A strict-correlation bound on the ground state of four electrons hopping on 8 sites in a row

A finite lattice model has four spin-polarized electrons, at most one per site. The sites are at A 0, B 1, C 2, D 3, E 4, F 5, G 6, H 7. The softened Coulomb pair energy 120/(r + 2) is rounded to w = 40, 30, 24, 20, 17, 15, 13 at distances r = 1, 2, 3, 4, 5, 6, 7. A trap 12r² around D gives the rounded site energies v = A 108, B 48, C 12, D 0, E 12, F 48, G 108, H 192. With n_i counting the particles on site i, the Hamiltonian is Ĥ = T + Σ v_i n_i + W, where W is the total repulsion and T hops with amplitude −t = −2 along the bonds AB, BC, CD, DE, EF, FG, GH. E₀ is its lowest eigenvalue.

Bounds are rounded outwards (lower ones down, upper ones up). Gaps come from the printed numbers.

The pair energies are
   B  C  D  E  F  G  H
A 40 30 24 20 17 15 13
B    40 30 24 20 17 15
C       40 30 24 20 17
D          40 30 24 20
E             40 30 24
F                40 30
G                   40

Upper bounds. Without hopping, a best configuration (list of occupied sites) is BCDE, with repulsion 40 + 30 + 24 + 40 + 30 + 40 = 204 and site energy 72, so E₀ ≤ 276. A trial vector from diagonalizing 70 states gives E₀ ≤ 275.6473878, with ⟨n⟩ = A 0.001, B 0.50, C 0.99, D 1.00, E 0.99, F 0.51, G 0.001, H 4×10⁻⁷ (rounding makes them total 3.99). Gaps are relative to the 0.3526122 that hopping gains.

Lower bounds. For any potential u, Ĥ = (T + Σ (v_i + u_i) n_i) + (W − Σ u_i n_i). The first part describes free fermions, and is at least the sum of its lowest filled levels, which are rounded down here. The second is classical, and is at least its minimum over the 70 configurations.
1. Take u = 0. The filled levels sum to −0.6372016 + 11.8891022 + 12.5257909 + 48.0442429 = 71.8219344. The classical minimum is 131, at ACFH. So E₀ ≥ 202.8219344 (gap 20653%).
2. Take u = −v, which leaves bare hopping. The filled levels sum to −3.7587705 − 3.0641778 − 2.0000000 − 0.6945928 = −9.5175411. The classical minimum is 204 + 72 = 276, at BCDE (tied with CDEF). So E₀ ≥ 266.4824589 (gap 2599%).
3. Take the mean field of the trial occupations, Σ_{j≠i} w_ij ⟨n_j⟩, rounded and shifted: u = (19, 21, 19, 27, 19, 20, 19, 0). The filled levels sum to 25.5160017 + 30.8934977 + 32.3769501 + 68.0403955 = 156.8268450. The classical minimum is 150 − 86 = 64, at ABDG. So E₀ ≥ 220.8268450 (gap 15547%).
4. Maximize over u, which is Kohn–Sham theory with the strictly correlated functional, and round: u = (13, 33, 53, 59, 53, 33, 13, 0). The filled levels sum to 57.8528589 + 64.7527222 + 65.8942993 + 81.1473039 = 269.6471843. The classical minimum is 184 − 178 = 6, at ACDE (tied with BCDE, BCDF, BCEF, BDEF, CDEF, CDEG and CDEH). So E₀ ≥ 275.6471843 (gap 0.058%).

Before u is rounded, mixtures of the free ground states and of the classical minima share one density, A 0.001, B 0.50, C 0.99, D 1.00, E 0.99, F 0.51, G 0.001, H ≈0 (uncertified; rounding makes them total 3.99). The gap of 0.0002035 has two sources: the trial vector lies 0.0000224 above step 4's sum of levels and 0.0001811 above its classical minimum. Six of the vector's likeliest configurations are
configuration | repulsion W | Σu | W − Σu above its minimum | probability
CDEF | 40 + 30 + 24 + 40 + 30 + 40 = 204 | 198 | 0 | 0.4987
BCDE | 40 + 30 + 24 + 40 + 30 + 40 = 204 | 198 | 0 | 0.4829
BDEF | 30 + 24 + 20 + 40 + 30 + 40 = 184 | 178 | 0 | 0.0080
BCDF | 40 + 30 + 20 + 40 + 24 + 30 = 184 | 178 | 0 | 0.0077
CDEG | 40 + 30 + 20 + 40 + 24 + 30 = 184 | 178 | 0 | 0.0012
ACDE | 30 + 24 + 20 + 40 + 30 + 40 = 184 | 178 | 0 | 0.0012

Changing the hopping, with u optimized anew and each gap relative to that hopping's gain:
t | E₀ ≥, with u = 0 | E₀ ≥, best u | E₀ ≤ | gap
1 | 202.9 | 275.9123216 | 275.9123342 | 0.014%
2 | 202.8 | 275.6471843 | 275.6473878 | 0.058%
8 | 200.0 | 269.904 | 269.963 | 0.98%
20 | 183.2 | 240.16 | 241.10 | 2.7%
80 | −30.5 | −0.15 | 3.36 | 1.3%